Extended Bose–Hubbard model on the breathing pyrochlore lattice at filling 1/2

Each site of the infinite breathing pyrochlore lattice (up and down tetrahedra share corners) holds any number of bosons, n = b†b. A site has 3 up bonds and 3 down bonds.
H = −Σ_up K_ij − ½ Σ_down K_ij + ½ Σ_up n_i n_j + ¼ Σ_down n_i n_j + Σ u_i, with K_ij = b_i†b_j + h.c. and u = (3/2)n(n − 1).
Bound e, the lowest energy per site at mean density ⟨n⟩ = 1/2.

Bounds and percentage ranges are rounded outwards (lower ends down, upper ends up). Gaps and other percentages come from the printed numbers.

Anderson's bound writes H as a sum of overlapping cluster Hamiltonians h, each at least its lowest level. A chemical potential handles the density: replacing u by v = u + 2n shifts e by 1. Each h conserves N = Σ n, so small N can be diagonalized (levels at or near the minimum are rounded down, to certified floors). For the tail of large N, h is bounded by a sum of one-site floors, since ±K_ij ≤ n_i + n_j, and n_i n_j ≥ 0.
An up bond has h = −K₁₂ + ½n₁n₂ + (2/9)(v₁ + v₂). On |1, 1⟩, |2, 0⟩ (symmetrized) it is [25/18, −2; −2, 14/9]. For N = 0…4 the lowest levels are 0, −0.5556, −0.53, 0.078, 1.268. For whole n the floor is (1/3)n² − (8/9)n ≥ 0.7n − 83/45 on each end, so h ≥ 0.7N − 166/45, which is at least −0.1889 from N = 5 on.
A down bond has 1/2 times the h of an up bond.
So e ≥ −1 + 3/2 × (−0.5556) + 3/2 × (−0.2778) ≥ −2.251.

For the star of bonds around a site, let h be 0.6u + 1.23n at the centre, plus the mean of 0.26u + 0.84n − 1.5K + 0.75n n_centre over its 3 up neighbours, plus the mean of 0.14u + 0.37n − 0.75K + 0.375n n_centre over its 3 down neighbours. For N = 0…7 the lowest levels are 0, −0.352, −0.526, −0.5973, −0.5976, −0.541, −0.435, −0.284, and none is below −0.091 from there to N = 18. For whole n the floor is 0.9n² − 1.92n ≥ 0.3n − 1.32 on the centre, 0.13n² − 0.35n ≥ 0.3n − 0.78 on each of 3 tips and 0.07n² − (59/300)n ≥ 0.3n − 13/15 on each of 3 tips, so h ≥ 0.3N − 6.26, which is at least −0.56 from N = 19 on. The stars add up to H with u replaced by u + 2.44n, so e ≥ −1.22 − 0.5976 ≥ −1.818.

Trial states bound e from above. The best Gutzwiller product of one-site states that was found has probabilities P(0), P(1), … ≈ 0.572, 0.361, 0.063, 0.004, <0.001, … with |⟨b⟩| = 0.70. From its unrounded amplitudes, on-site energy 0.2316, neighbours' interaction 0.2813 and hopping −2.1898 give e ≤ −1.676. Products of clusters of 2 sites, holding 1/3 of the up bonds, give −1.685. Those of 3 sites, holding 1/2 of the up bonds and 1/6 of the down bonds, give −1.694. Those of 4 sites, holding all the up bonds, give −1.718.

In the table, a cluster's bonds first have equal weights within a class, each with its share of its ends. Then each u, n, K_ij and n_i n_j gets its own weight. The chemical potential is optimized for every entry. Sectors up to the listed N are certified one by one, on symmetric states, which hold the lowest level by Perron–Frobenius. A star's rim is the bonds among its tips. A 4-clique is four mutually bonded sites. Gaps from the reweighted bounds to −1.718 are relative to T = 2.18, the size of the hopping energy in the cluster product.
clusters | sites | N ≤ | states in the largest sector | e ≥ (equal) | e ≥ (reweighted) | gap | seconds
bonds | 2, 2 | 24 | 13 | −2.251 | −2.251 | 24% | 0.1
triangles | 3, 3 | 8 | 10 | −1.968 | −1.968 | 11% | 0.05
4-cliques | 4, 4 | 10 | 23 | −1.940 | −1.940 | 10% | 0.09
stars | 7 | 21 | 15895 | −1.822 | −1.818 | 4.6% | 4
stars with their rims | 7 | 21 | 15895 | −1.840 | −1.816 | 4.5% | 7

Once averaged over the lattice's symmetries, a state has the same ⟨n⟩, ⟨u⟩ and ⟨K⟩ throughout each class, and reweighting exploits that. The optimum of the equally weighted stars with their rims has these uncertified averages:
part | averages | its best share of the class's u or K
α: 1 site of degree 6 | ⟨n⟩ = 0.49, ⟨u⟩ = 0.186 | 0.56
β: 3 sites of degree 3 | ⟨n⟩ = 0.51, ⟨u⟩ = 0.176 | 0.31
γ: 3 sites of degree 3 | ⟨n⟩ = 0.49, ⟨u⟩ = 0.157 | 0.13
3 up bonds α–β | ⟨K⟩ = 0.98 | 0.98
3 down bonds α–γ | ⟨K⟩ = 0.92 | 1.00
3 up bonds β–β | ⟨K⟩ = 1.01 | 0.02
3 down bonds γ–γ | ⟨K⟩ = 0.97 | <0.01
After reweighting, ⟨u⟩ = 0.186 on sites, ⟨K⟩ = 0.99 on up bonds and ⟨K⟩ = 0.97 to 0.98 on down bonds. Leaving the weights of n, of u or of the bonds unoptimized gives −1.821, −1.824 or −1.839. With all weights free, also making equivalent sites agree on every P(n) up to n = 4 adds nothing visible. At the reweighted optimum (−1.816) the 7-site cluster has N = 3 and 4 with weights 0.50 and 0.50, and P(n) ≈ 0.560, 0.383, 0.055, 0.002, <0.001, … on a site of degree 6, against 0.567, 0.371, 0.059, 0.003, <0.001, … in the cluster product. Thus −1.816 ≤ e ≤ −1.718, and the Gutzwiller bound is too high by 1.9% to 6.5% of T.

With the hopping scaled by s, using reweighted 4-cliques:
s | e ≥ | Gutzwiller e ≤ | its largest |⟨b⟩|
1/4 | −0.290 | −0.102 | 0.64
1/2 | −0.830 | −0.601 | 0.68
3/4 | −1.383 | −1.133 | 0.69
5/4 | −2.500 | −2.226 | 0.70
3/2 | −3.060 | −2.780 | 0.70
2 | −4.182 | −3.892 | 0.70
As e is concave in s, the true hopping energy at s = 1 is at least (−4.182 + 1.718)/1 = −2.464 and at most (−1.718 + 0.29)/0.75 = −1.904.